Weighted cluster bounds for the Hubbard model on a chain with four-rings, 7-rings and five sites per cell at n = 1

Spin-½ electrons move on an infinite one-dimensional lattice with sites A, B, C, D and E in each cell. Each cell's bonds, with the far end's cell offset in brackets, are of four types:
  α: A–E, D–E, A–E(1), D–E(1)
  β: B–C
  γ: C–E
  δ: B–B(1)
Coordination numbers are 2 for A, C and D, 3 for B, and 5 for E.

  H = −Σ_bonds t T_ij + Σ_sites U d_i,

with T_ij = Σ_σ (c†_iσ c_jσ + h.c.), n_i = n_i↑ + n_i↓ and d_i = n_i↑ n_i↓. Here t = 1 and U = 4. There is n = 1 electron per site, and e is the ground-state energy per site. How well do clusters of 2 to 8 sites, and stars, bound e from below?

Bounds are rounded outwards (lower ones down, upper ones up), and levels are rounded down unless marked “about”. Unless stated otherwise, gaps and percentages come from the printed numbers.

Single bonds. Sharing each site's terms equally among its bonds writes H − μ Σ n_i, with μ = 2, as a sum of two-site operators h.
  α, 4 per cell (1 = A, 2 = E): h = −T_12 + 2 d_1 + 0.8 d_2 − n_1 − 0.4 n_2. With N = 0 to 4 electrons the lowest levels are 0, −0.7 − 0.1√109 ≥ −1.7441, −0.7 − 0.1√449 ≥ −2.8190, −0.7 − 0.1√109 ≥ −1.7441 and 0.
  β, 1 per cell (1 = B, 2 = C): h = −T_12 + (4/3) d_1 + 2 d_2 − (2/3) n_1 − n_2. The levels are 0, −5/6 − (1/6)√37 ≥ −1.8472, −3, −5/6 − (1/6)√37 ≥ −1.8472 and 0.
  γ, 1 per cell (1 = C, 2 = E): the same h as α.
  δ, 1 per cell (1 = B, 2 = B): h = −T_12 + (4/3)(d_1 + d_2) − (2/3)(n_1 + n_2). The levels are 0, −5/3, −2/3 − (2/3)√10 ≥ −2.7749, −5/3 and 0.
A cell has ⟨Σ n_i⟩ = 5, so e ≥ [4 × (−2.819) − 3 − 2.819 − 2.7749 + 2 × 5]/5 ≥ −1.9740.

Stars. Give each site its own terms, with μ = 2, and half of each of its bonds. Its neighbours then enter through a single orbital 2, with hopping ½√(Σt²).
  A and D: Σt² = 2 × 1², so h = −√0.5 T_12 + 4 d_1 − 2 n_1, with lowest level −1 − √3 ≥ −2.7321 at N = 2.
  B: Σt² = 3 × 1², so h = −√0.75 T_12 + 4 d_1 − 2 n_1, with lowest level −3 at N = 2.
  C: Σt² = 2 × 1², so h = −√0.5 T_12 + 4 d_1 − 2 n_1, with lowest level −1 − √3 ≥ −2.7321 at N = 2.
  E: Σt² = 5 × 1², so h = −√1.25 T_12 + 4 d_1 − 2 n_1, with lowest level −1 − √6 ≥ −3.4495 at N = 2.
So e ≥ [2 × (−2.7321) − 3.0000 − 2.7321 − 3.4495 + 2 × 5]/5 ≥ −0.9292.

Upper bounds come from trial states. Uncorrelated sites, filled at random so as to minimize just the on-site terms, have energy 0. A Hartree–Fock state (local spins up to 0.42, a net spin of 0.15 per site) gives e ≤ −0.5804. Matrix-product states of bond dimension 16, 40 and 100 give e ≤ −0.6078, −0.6353 and −0.6455, the last with Sᶻ = 1/2 per cell. A gap is the distance from a lower bound to −0.6455, relative to the energy 0.6455 gained over the uncorrelated sites.

Anderson's clusters. Averaging a ground state over the lattice's symmetries keeps its energy and gives equivalent terms equal means. The equivalent sites are A ~ D. So if a cluster operator h has the same total coefficient, for each type of term, as one cell of H − μ Σ n_i, then 5e − 5μ = ⟨h⟩, which is at least the lowest level λ of h over all sectors of particle number and Sᶻ. Each bound has its own best μ, and a cluster's means refer to a mixture of the lowest states of h with the right density. Several clusters (I, II, …) may share h, and then their λ add. In equal sharing, each of them counts once for every symmetric copy that it has per cell. The table gives the lower bound on e when each total is shared equally, and when the shares are optimized. Sites are named by position, so B1 is site B of cell 1.
row | sites | shape | bonds | largest sector | equal weights | optimized | gap | seconds
(a) | B0 C0 E0; A0 D0 E0; B0 C0 B1 | path; path; path | 1β 1γ; 2α; 1β 1δ | 9 | −1.3901 | −1.3047 | 102% | 0.1
(b) | B0 C0 E0; A0 E0 E1; B0 C0 B1 | path; path; path | 1β 1γ; 2α; 1β 1δ | 9 | −1.3420 | −1.2572 | 95% | 0.1
(c) | A0 B0 C0 E0; B0 C0 E0 B1 | path; path | 1α 1β 1γ; 1β 1γ 1δ | 36 | −1.6707 | −1.4712 | 128% | 0.2
(d) | B0 C0 E0 B1; A0 D0 E0 E1 | path; 4-ring | 1β 1γ 1δ; 4α | 36 | −1.0403 | −1.0363 | 61% | <0.1
(e) | A0 B0 C0 E0 B1 | path | 1α 1β 1γ 1δ | 100 | −1.4715 | −1.4607 | 126% | <0.1
(f) | A0 B0 C0 D0 E0 B1 | tree | 2α 1β 1γ 1δ | 400 | −1.1065 | −1.0968 | 70% | 0.2
(g) | A0 B0 B1 C1 E1 B2 | tree | 1α 1β 1γ 2δ | 400 | −1.4234 | −1.3791 | 114% | 0.2
(h) | A0 B0 C0 D0 E0 B1 E1 | 4-ring, three dangling sites | 4α 1β 1γ 1δ | 1225 | −0.9406 | −0.9102 | 41% | 0.7
(i) | A0 B0 E0 B1 C1 E1 B2 | tree | 2α 1β 1γ 2δ | 1225 | −1.0955 | −1.0488 | 62% | 0.7
(j) | A0 B0 C0 D0 E0 B1 C1 E1 | 4-ring, two 7-rings | 4α 2β 2γ 1δ | 4900 | −0.8566 | −0.8566 | 33% | 1
With equal weights (c), (e), (f), (g) and (i) each lose to some smaller cluster.

Number the sites as listed, from 1. Row (a) has bonds β 12, γ 23 in I, α 13 23 in II and β 12, δ 13 in III. Its optimized weights, at μ = 2, round to
  h on I = −0.5 T_12 − T_23 − 0.01 d_1 + 4.05 d_2 + 0.17 d_3 + 0.01 n_1 − 2.02 n_2 − 0.09 n_3.
  h on II = −4(T_13 + T_23)/2 + 8(d_1 + d_2)/2 + 3.83 d_3 − 4(n_1 + n_2)/2 − 1.91 n_3.
  h on III = −0.5 T_12 − T_13 + 2.93 d_1 + 1.08 d_3 − 0.05 d_2 − 1.47 n_1 − 0.54 n_3 + 0.02 n_2.
With 0, 1, 2, … electrons the lowest levels are about 0.00, −2.53, −3.517, −3.514, −3.511, −2.53, 0.01 on I; 0.00, −4.78, −8.51, −9.579, −8.50, −4.78, 0.01 on II; 0.00, −2.19, −3.426, −3.430, −3.435, −2.20, −0.02 on III. The proved minima give e ≥ [−3.5173 − 9.5792 − 3.4353 + 2 × 5]/5 ≥ −1.3064. A separate certificate, not shown, has less rounded coefficients, and its own minima over all particle numbers give −1.3047.

Row (b) has bonds β 12, γ 23 in I, α 12 13 in II and β 12, δ 13 in III. Its optimized weights, at μ = 2, round to
  h on I = −0.53 T_12 − T_23 − 0.06 d_1 + 4.04 d_2 + 1.36 d_3 + 0.03 n_1 − 2.02 n_2 − 0.68 n_3.
  h on II = −4(T_12 + T_13)/2 + 8 d_1 + 2.64(d_2 + d_3)/2 − 4 n_1 − 1.32(n_2 + n_3)/2.
  h on III = −0.47 T_12 − T_13 + 2.96 d_1 + 1.1 d_3 − 0.04 d_2 − 1.48 n_1 − 0.55 n_3 + 0.02 n_2.
The levels are about 0.00, −2.64, −3.938, −3.938, −3.938, −2.64, 0.00 on I; 0.00, −5.61, −8.57, −8.930, −8.57, −5.61, 0.00 on II; 0.00, −2.19, −3.418, −3.417, −3.418, −2.19, 0.00 on III. The proved minima give e ≥ [−3.9384 − 8.9303 − 3.4183 + 2 × 5]/5 = −1.2574. A separate certificate with less rounded coefficients gives −1.2572.

Row (d) has bonds β 12, γ 23, δ 14 in I and α 13 14 23 24 in II. Its optimized weights, at μ = 2, round to
  h on I = −T_12 − T_23 − T_14 + 3.8 d_1 + 0.2 d_4 + 4 d_2 + 2.5 d_3 − 1.9 n_1 − 0.1 n_4 − 2 n_2 − 1.25 n_3.
  h on II = −4(T_13 + T_14 + T_23 + T_24)/4 + 8(d_1 + d_2)/2 + 1.5(d_3 + d_4)/2 − 4(n_1 + n_2)/2 − 0.75(n_3 + n_4)/2.
The levels are about 0.00, −3.35, −5.86, −7.05, −7.766, −7.05, −5.86, −3.35, 0.00 on I; 0.00, −3.35, −6.21, −7.14, −7.416, −7.14, −6.21, −3.35, 0.00 on II. The proved minima give e ≥ [−7.7656 − 7.4159 + 2 × 5]/5 = −1.0363.

Row (h) has bonds α 15 17 45 47, β 23, γ 35, δ 26. In its certificate, at μ = 2, h is the sum over rows of the coefficient times the average of the operators.
operators | equal share | mean at equal shares (uncertified) | optimized coefficient, rounded
T_ij on α bonds, total −4:
  T_15, T_45 | 1/2 | 0.68 | −2.62
  T_17, T_47 | 1/2 | 1.01 | −1.38
d_i on B, total 4:
  d_2 | 1/2 | 0.16 | 3.34
  d_6 | 1/2 | 0.14 | 0.66
d_i on E, total 4:
  d_5 | 1/2 | 0.15 | 4.16
  d_7 | 1/2 | 0.13 | −0.16
n_i on B, total −2:
  n_2 | 1/2 | 1.00 | −1.67
  n_6 | 1/2 | 1.00 | −0.33
n_i on E, total −2:
  n_5 | 1/2 | 1.00 | −2.08
  n_7 | 1/2 | 1.00 | 0.08
The terms that leave no choice add −T_23 − T_35 − T_26 + 8(d_1 + d_4)/2 + 4 d_3 − 4(n_1 + n_4)/2 − 2 n_3.
The levels are about 0.00, −4.28, −7.85, −10.52, −12.57, −13.74, −14.31, −14.551, −14.31, −13.74, −12.57, −10.52, −7.85, −4.28, 0.00. The proved minimum gives e ≥ [−14.5510 + 2 × 5]/5 = −0.9102. Equal weights let ⟨T_17⟩ exceed ⟨T_15⟩ by 0.33, and the optimum brings both to about 0.88.

Reweighting (h) gains 0.0304, or 10% of its gap at equal weights. By the unrounded bounds of separate runs, reweighting only T_ij gives 37% of that gain, only d_i gives 2% and only n_i gives under 1%. Reweighting all but T_ij gives 16%, all but d_i gives 37% and all but n_i gives 50%.

The gap 0.2647 of (h) splits among the terms of H by the difference of their uncertified means:
term | coefficient per site | mean in the bound | in the best trial state | part of the gap
T_ij on α bonds | −0.8 | 0.8811 | 0.7140 | 0.134
T_ij on β bonds | −0.2 | 0.8177 | 1.2263 | −0.082
T_ij on γ bonds | −0.2 | 1.0266 | 0.5708 | 0.091
T_ij on δ bonds | −0.2 | 1.6153 | 0.6118 | 0.201
d_i on A and D | 1.6 | 0.0988 | 0.0758 | −0.037
d_i on B | 0.8 | 0.1562 | 0.1171 | −0.031
d_i on C | 0.8 | 0.1100 | 0.0927 | −0.014
d_i on E | 0.8 | 0.1446 | 0.1479 | 0.003

Result: −0.8566 ≤ e ≤ −0.6455, a gap of 33%. The lower bound comes from row (j), by a separate certificate that is not shown. The best mean-field energy found, −0.5804, is too high by 0.0651 to 0.2762.